Blume–Capel model on the ruby lattice, with J₁, J₂, J₃, J₄ and D

The infinite ruby lattice has sites (−1,−1), (2,−1), (1,1), (3,1), (−1,2), (1,3), repeated with periods (5,0) and (0,5), with metric R² = x² + xy + y². Each site has a spin S = 0 or ±1, and H = Σ J SᵢSⱼ + Σ D Sᵢ², counting each pair once, with couplings labelled by symmetry class.

class | R² | example | pairs per site
1 | 3 | (2,−1) to (1,1) | 1
2 | 4 | (1,1) to (3,1) | 1
3 | 7 | (4,−1) to (1,1) | 1
4 | 9 | (−2,1) to (1,1) | 1

Bound the ground-state energy per site, E₀, for (J₁, J₂, J₃, J₄, D) = (−3, 2, −1, 1, 1), (3, 1, 2, 2, 2), (−12, 6, −13, 13, 7) and (5, 1, 2, 3, 3).

With spatial averages Q = ⟨S²⟩ and C = ⟨SᵢSⱼ⟩, the energy per site is E = J₁C₁ + J₂C₂ + J₃C₃ + J₄C₄ + DQ. An inequality that holds in every state of a small cluster can be averaged over all the cluster's symmetry images. That makes it a linear constraint on these moments in any configuration, periodic or not. Below, a, b, c, … are the values on a cluster's sites, in order, and brackets give the classes of their pairs. Each step adds a constraint that the last optimum violates, and minimizes E again. The steps were picked from a wider search, with the final certificate known.

For (−3, 2, −1, 1, 1), E = Q − 3C₁ + 2C₂ − C₃ + C₄. Term by term, E ≥ −7 at the moments (Q, C₁, C₂, C₃, C₄) = (0, 1, −1, 1, −1).
On the pair a (2,−1), b (1,1) [in class 1], the integer N = b−a has ⟨N⟩ = 0 and ⟨N²⟩ = 2Q − 2C₁, so N(N−1) ≥ 0 gives L₁ = Q − C₁ ≥ 0. It was −1 at the last optimum; now linear programming gives E ≥ −6 at (1, 1, −1, 1, −1).
On the triangle a (−2,1), b (1,1), c (−1,2) [ac, bc in class 1; ab in 4], (2c−a−b)(2c−a−b−1) ≥ 0 gives L₂ = 3Q − 4C₁ + C₄ ≥ 0. It was −2; now E ≥ −9/2 at (1, 1/2, −1, 1, −1).
On (2,−1), (1,1), (3,1) [ab in 1; bc in 2; ac in 3], (2a−b−c)(2a−b−c−1) ≥ 0 gives L₃ = 3Q − 2C₁ + C₂ − 2C₃ ≥ 0. It was −1; now E ≥ −4 at (1, 1/2, −1, 1/2, −1).
On the sites of L₂, ab − ac − bc ≥ −1 in all 3³ states, so L₄ = 1 − 2C₁ + C₄ ≥ 0. It was −1; now E ≥ −3 at (1, 1, −1, 0, 1).
On (1,1), (3,1), (1,3) [all pairs in class 2], ab + ac + bc ≥ −1 in all 3³ states, so L₅ = 1 + 3C₂ ≥ 0. It was −2; now E ≥ −2 at (1, 1, −1/3, 1/3, 1).
On the rectangle a (2,−1), b (4,−1), c (1,1), d (3,1) [ac, bd in 1; ab, cd in 2; ad, bc in 3], N = c+d−a−b has ⟨N⟩ = 0 and ⟨N²⟩ = 4Q − 4C₁ + 4C₂ − 4C₃, so N(N−1) ≥ 0 gives L₆ = Q − C₁ + C₂ − C₃ ≥ 0. It was −2/3; now E ≥ −4/3 at (1/3, 0, −1/3, 0, −1).
The certificate is E + 4/3 = L₄ + (1/3)L₅ + L₆, in which no term is negative. From above, a search of periodic cells suggests S = −1 where y ≡ 1, 2, 8, 9 mod 10; otherwise S = +1 (12-site cell). Per cell SᵢSⱼ sums to 12 over 12, −4 over 12, −4 over 12 and 12 over 12 pairs, and the moments are (1, 1, −1/3, −1/3, 1), so E₀ = −4/3.
Relative to the ordering energy (a uniformly random configuration’s energy minus this one’s), 2/3 + 4/3 = 2, the gap went 283%, 233%, 158%, 133%, 83%, 33%, 0, and dropping one constraint reopens it to 50% (L₄), 33% (L₅) or 33% (L₆). The simpler choice of S = −1 where 2x − y ≡ 4 mod 5; S = +1 for 1; otherwise S = 0 (6-site cell) has moments (2/3, 1/3, −1/3, −2/3, −1/3), so the certificate's nonzero term is L₆ = 2/3, and it lies 2/3 above the lower bound.

For (3, 1, 2, 2, 2), E = 2Q + 3C₁ + C₂ + 2C₃ + 2C₄. With L₁ to L₆, E ≥ −22/3 at (0, −1, −1/3, −1, −1).
On (−2,1), (1,1) [in class 4], a² + b² + 2ab ≥ 0 in all 3² states, so L₇ = Q + C₄ ≥ 0. It was −1; now E ≥ −16/3 at (0, −1, −1/3, −1, 0).
On the sites of L₃, a² + c² + ab + 2ac + bc ≥ 0 in all 3³ states, so L₈ = 2Q + C₁ + C₂ + 2C₃ ≥ 0. It was −10/3; now E ≥ −4 at (1, −1, −1/3, −1/3, −1).
On the sites of L₂, ab + ac + bc ≥ −1 in all 3³ states, so L₉ = 1 + 2C₁ + C₄ ≥ 0. It was −2; now E ≥ −2 at (1, 0, −1/3, −5/6, −1).
On (1,−2), (−2,1), (1,1) [all pairs in class 4], ab + ac + bc ≥ −1 in all 3³ states, so L₁₀ = 1 + 3C₄ ≥ 0. It was −2; now E ≥ −4/3 at (1/3, −1/3, −1/3, 0, −1/3).
On the rectangle a (2,−1), b (4,−1), c (1,1), d (3,1), add these lines, whose means follow the arrows:
  a² + b² + c² + d² → 4Q
  2(ac + bd) → 4C₁
  2(ab + cd) → 4C₂
  2(ad + bc) → 4C₃
Over 3⁴ states the least sum is 0, so L₁₁ = Q + C₁ + C₂ + C₃ ≥ 0. It was −1/3, but (1/3, −1/3, 1/3, −1/3, −1/3) still reaches −4/3.
On a (2,−1), b (3,1), c (−1,2), d (1,3) [bd in 2; ab, cd in 3; ac in 4], a² + b² + c² + d² + 2ab + ac − bd + 2cd ≥ 0 in all 3⁴ states, so L₁₂ = 4Q − C₂ + 4C₃ + C₄ ≥ 0. It was −2/3; now E ≥ −6/5 at (1/3, −1/3, 1/5, −1/5, −1/3).
On a (2,−1), b (1,1), c (3,1), d (−1,2), e (1,3), add:
  2(a² + d²) → 4Q
  4(ab + bd) → 8C₁
  bc + be − ce → C₂
  2(ac + de) → 4C₃
  4ad → 4C₄
Over 3⁵ states the least sum is −3, so L₁₃ = 3 + 4Q + 8C₁ + C₂ + 4C₃ + 4C₄ ≥ 0. It was −4/15; now E ≥ −9/8 at (1/3, −7/24, 1/6, −5/24, −1/3).
On a (2,−1), b (4,−1), c (1,1), d (3,1), e (−1,2), f (1,3), add:
  4a² + 2(b² + c² + d² + e²) → 12Q
  6ac + 4bd + 2ce → 12C₁
  5cd + 4ab − (cf + df) → 7C₂
  6ad + 4bc + 2ef → 12C₃
  4ae → 4C₄
  2de − 2bf → 0, in a further class 6, with R² = 13
Over 3⁶ states the least sum is −1, so L₁₄ = 1 + 12Q + 12C₁ + 7C₂ + 12C₃ + 4C₄ ≥ 0. It was −7/6; now E ≥ −1 at (1/3, −1/3, 1/3, −1/6, −1/3).
The certificate is E + 1 = (3/5)L₉ + (1/4)L₁₀ + (1/20)L₁₂ + (3/20)L₁₄. Take S = 0 at (−1,−1), (1,1), (4,4), (6,6); S = −1 at (−1,−3), (4,−3), (2,−1), (4,−1), (−2,1), (6,1), (1,3), (6,3), (2,4), (−2,6); otherwise S = +1, with periods (10,0), (0,10) (24-site cell). Per cell SᵢSⱼ sums to −8 over 24, 8 over 24, −16 over 24 and −8 over 24 pairs, and the moments are (5/6, −1/3, 1/3, −2/3, −1/3), so E₀ = −1.
Relative to the ordering energy, 4/3 + 1 = 7/3, the gap went 271%, 186%, 129%, 43%, 14%, 14%, 8.6%, 5.4%, 0, and dropping one constraint reopens it to 2.9% (L₉), 21% (L₁₀) or 5.4% (L₁₄). Dropping just L₁₂ costs nothing. The simpler choice of S = −1 at (−1,−1), (1,1), (8,1), (4,2), (2,4), (1,8); S = +1 at (4,−3), (2,−1), (4,−1), (−2,1), (6,1), (1,3); otherwise S = 0, with periods (5,5), (−5,10) (18-site cell) has moments (2/3, −1/3, 1/6, −1/3, −1/3), so the certificate's nonzero terms are L₁₂ = 5/6 and L₁₄ = 5/6, and it lies (1/20)·(5/6) + (3/20)·(5/6) = 1/6 above the lower bound.

For (−12, 6, −13, 13, 7), E = 7Q − 12C₁ + 6C₂ − 13C₃ + 13C₄. With L₁ to L₁₄, E ≥ −38/3 at (2/3, 1/3, 2/3, 1, −1/3).
On the sites of L₁₄, add:
  4a² + 2(b² + c² + d² + e²) → 12Q
  −2ce − 4bd − 6ac → −12C₁
  5cd + 4ab − (cf + df) → 7C₂
  −2ef − 4bc − 6ad → −12C₃
  4ae → 4C₄
  2bf − 2de → 0, in class 6
Over 3⁶ states the least sum is −1, so L₁₅ = 1 + 12Q − 12C₁ + 7C₂ − 12C₃ + 4C₄ ≥ 0. It was −11/3; now E ≥ −223/21 at (1, 1/3, 13/21, 1, −1/3).
On the sites of L₁₂, −ab + ac − bd − cd ≥ −2 in all 3⁴ states, so L₁₆ = 2 − C₂ − 2C₃ + C₄ ≥ 0. It was −20/21; now E ≥ −129/13 at (1, 1/3, 7/39, 29/39, −1/3).
On a (2,−1), b (4,−1), c (1,1), d (3,1), e (−1,2), f (4,2), g (1,3), k (−1,4), l (2,4), add:
  −(ac + bd + ce + df + gk + gl) → −6C₁
  ab + ek + fl → 3C₂
  −(ad + bc + ck + dl + eg + fg) → −6C₃
  ae + bf + kl → 3C₄
Over 3⁹ states the least sum is −6, so L₁₇ = 2 − 2C₁ + C₂ − 2C₃ + C₄ ≥ 0. It was −4/13; now E ≥ −55/6 at (5/6, 1/3, 1/3, 2/3, −1/3).
The certificate is E + 55/6 = (1/24)L₄ + (61/24)L₁₀ + (7/12)L₁₅ + (13/24)L₁₆ + (59/24)L₁₇. Take S = 0 at (−1,−3), (4,−3), (1,3), (6,3); S = −1 at (6,−2), (−3,−1), (4,−1), (−2,1), (1,1), (−1,2), (−3,4), (−1,4), (−2,6), (6,6); otherwise S = +1, with periods (10,0), (0,10) (24-site cell). Per cell SᵢSⱼ sums to 8 over 24, 8 over 24, 16 over 24 and −8 over 24 pairs, which matches the optimum, so E₀ = −55/6.
Relative to the ordering energy, 14/3 + 55/6 = 83/6, the gap went 25%, 10%, 5.5%, 0, and dropping one constraint reopens it to 0.12% (L₄), 25% (L₁₀), 8.4% (L₁₅), 5.2% (L₁₆) or 5.5% (L₁₇). For general couplings the multipliers are (6J₃ + D − 12J₁ − 12J₂)/24 on L₄, (4J₁ + 4J₂ + 2J₃ + 8J₄ + D)/24 on L₁₀, D/12 on L₁₅, (D − 12J₂ − 6J₃)/24 on L₁₆ and (12J₂ − 6J₃ − 13D)/24 on L₁₇. Varying J₃ alone, the proof holds for −79/6 ≤ J₃ ≤ −65/6.

For (5, 1, 2, 3, 3), E = 3Q + 5C₁ + C₂ + 2C₃ + 3C₄. With L₁ to L₁₇, E ≥ −7/4 at (0, −1/2, 1/2, 1/8, 0).
On the sites of L₂, a² + b² + 2c² + 2ab + 3ac + 3bc ≥ 0 in all 3³ states, so L₁₈ = 2Q + 3C₁ + C₄ ≥ 0. It was −3/2; now E ≥ −4/3 at (2/3, −1/3, 1/3, −1/2, −1/3).
On a (2,−1), b (4,−1), c (1,1), d (3,1), e (−1,2), f (4,2), g (1,3), add:
  3(a² + b² + c² + d²) + 2(e² + f²) → 16Q
  7(ac + bd) + 4(ce + df) → 22C₁
  4(ab + cd) → 8C₂
  4(ad + bc) + 2(eg + fg) → 12C₃
  4(ae + bf) → 8C₄
Over 3⁷ states the least sum is −2, so L₁₉ = 1 + 8Q + 11C₁ + 4C₂ + 6C₃ + 4C₄ ≥ 0. It was −1/3; now E ≥ −41/33 at (2/3, −1/3, 13/33, −16/33, −1/3).
On a cluster of 7 sites, optimized weights (not listed), checked on all 3⁷ states, give L₂₀ = 1 + 20Q + 23C₁ + 4C₂ + 12C₃ + 10C₄ ≥ 0. It was −10/11; now E ≥ −7/6 at (2/3, −1/3, 1/6, −1/3, −1/3).
The certificate is E + 7/6 = (5/8)L₉ + (7/24)L₁₀ + (1/6)L₁₉ + (1/12)L₂₀. Take S = −1 at (−1,−1), (1,1), (8,1), (4,2), (2,4), (1,8); S = +1 at (4,−3), (2,−1), (4,−1), (−2,1), (6,1), (1,3); otherwise S = 0, with periods (5,5), (−5,10) (18-site cell). Per cell SᵢSⱼ sums to −6 over 18, 3 over 18, −6 over 18 and −6 over 18 pairs, which matches the optimum, so E₀ = −7/6.
Relative to the ordering energy, 2 + 7/6 = 19/6, the gap went 18%, 5.3%, 2.4%, 0, and dropping one constraint reopens it to 5.3% (L₉), 12% (L₁₀), 2.6% (L₁₉) or 2.4% (L₂₀). For general couplings the multipliers are (4J₁ − 5J₂ + 4J₃ − 6D)/8 on L₉, (5J₂ + 8J₄ + 2D − 4J₁ − 4J₃)/24 on L₁₀, (J₂ − 2J₃ + D)/2 on L₁₈, (3J₂ − J₃)/6 on L₁₉ and (2J₃ − 3J₂)/12 on L₂₀. Varying J₂ alone, the proof holds for 1 ≤ J₂ ≤ 4/3. Below 1 the structure is beaten by S = 0 at (−1,−1), (1,1), (4,4), (6,6); S = −1 at (−1,−3), (4,−3), (2,−1), (4,−1), (−2,1), (6,1), (1,3), (6,3), (2,4), (−2,6); otherwise S = +1, with periods (10,0), (0,10) (24-site cell), with moments (5/6, −1/3, 1/3, −2/3, −1/3). Above 4/3 it is beaten by S = −1 at (−1,−1), (1,1), (2,4), (3,6); S = +1 at (2,−1), (3,1), (−1,4), (1,6); otherwise S = 0, with periods (5,0), (−5,10) (12-site cell), with moments (2/3, −1/3, −1/3, 0, −1/3).

The searches whose results were kept took 1 s.